Relaxation rate of a birth–death process with self-repressed production

A count n = 0, 1, 2, … rises by one at rate b(n) = 0.5n(n − 1) + 40/(n + 1) (pairwise autocatalysis + self-repressed production) and falls by one at rate d(n) = n + 0.1n(n − 1) + 0.1n(n − 1)(n − 2) (decay + pairwise competition + three-body loss). Bound the generator's gap Δ, with no cut-off on n.

Bounds are rounded outwards (lower ones down, upper ones up), and the constant B in Hardy's inequality is rounded up. Percentages come from the printed bounds.

For any observable f, the differences f(n+1) − f(n) decay under a tridiagonal matrix whose row n is −d(n), a(n) = b(n) + d(n+1), −b(n+1). Constants drop out, so its lowest level is Δ. A positive trial vector with successive ratios v(n) gives Chen's Barta-type bound Δ ≥ inf κ(n), κ = a(n) − d(n)/v(n−1) − b(n+1)v(n).
With v = 1, κ = (3n⁴ − 2n³ − 17n² + 8n + 420)/[10(n + 1)(n + 2)], and runs 21, 103/15, 10/3, 2.4, 41/15, 83/21, …. Its least value is at n = 3, so Δ ≥ 12/5.

From π(n+1)/π(n) = b(n)/d(n+1), the equilibrium π runs 0.000098, 0.0039, 0.036, 0.121, 0.208, 0.224, 0.178, 0.114, 0.063, 0.031, 0.013, 0.0054, 0.0020, …, with median 5. Hardy's inequality gives Δ ≥ 1/(4B), where B is the largest product of a tail's probability and the resistance Σ1/(πb) between it and the median. From the unrounded π, the largest on each side are 0.161 × 0.977 for n ≤ 3 and 0.230 × 0.540 for n ≥ 7. So Δ ≥ 1/(4 × 0.158) ≥ 1.58.

To force κ ≥ x, take p(n) = b(n+1)v(n) from the pivots p(n) = a(n) − x − b(n)d(n)/p(n−1):
n | b | d | a | p at x = 4.9, rounded down | at 5.1, up
0 | 40 | 0 | 41 | 36.1 | 35.9
1 | 20 | 1 | 22.2 | 16.7 | 16.6
2 | 43/3 | 2.2 | 278/15 | 11.7 | 11.6
3 | 13 | 4.2 | 20.6 | 11 | 10.8
4 | 14 | 7.6 | 27 | 12.4 | 12.1
5 | 50/3 | 13 | 113/3 | 15.2 | 14.7
6 | 145/7 | 21 | 1852/35 | 19.3 | 18.3
7 | 26 | 32.2 | 73.2 | 24.9 | 22.4
8 | 292/9 | 47.2 | 4457/45 | 32.6 | 25.6
9 | 40 | 66.6 | 131 | 44.3 | 21.9
10 | 535/11 | 91 | 1866/11 | 64.8 | −37.5
11 | 175/3 | 121 | 3233/15 | – | –
As p(10) ≥ b(11), continue with v = 1. Then κ(11 + j) − 4.9 ≥ (3j⁴ + 130j³ + 2046j² + 13655j + 32068)/[10(j + 12)(j + 13)] ≥ 0, so Δ ≥ 4.9. The pivot −37.5 shows that a finite block has a level at or below 5.1, so Δ ≤ 5.1.

The same two tests, with x optimized:
pivots kept | tail v | Δ ≥ | Δ ≤ | width over the best upper bound | seconds
2 | 1 | 2.39 | 21.2 | 376% | 0.1
5 | 1 | 2.73 | 8.16 | 109% | 0.1
7 | 1 | 3.89 | 6.01 | 42% | 0.1
10 | 1 | 4.915 | 5.11 | 3.9% | 0.07
12 | 1 | 4.9885 | 5.014 | 0.51% | 0.08
15 | 1 | 4.99675 | 4.99745 | 0.014% | 0.1
17 | 1 | 4.99691 | 4.99697 | 0.0012% | 0.1

So 4.99691 ≤ Δ ≤ 4.99697, a width of 0.0012% of the upper bound. Hardy reaches 32% of that bound, and v = 1 reaches 48%. The test function n has ⟨b⟩/Var n ≈ 19.9/3.40, about 1.17 times that bound (uncertified).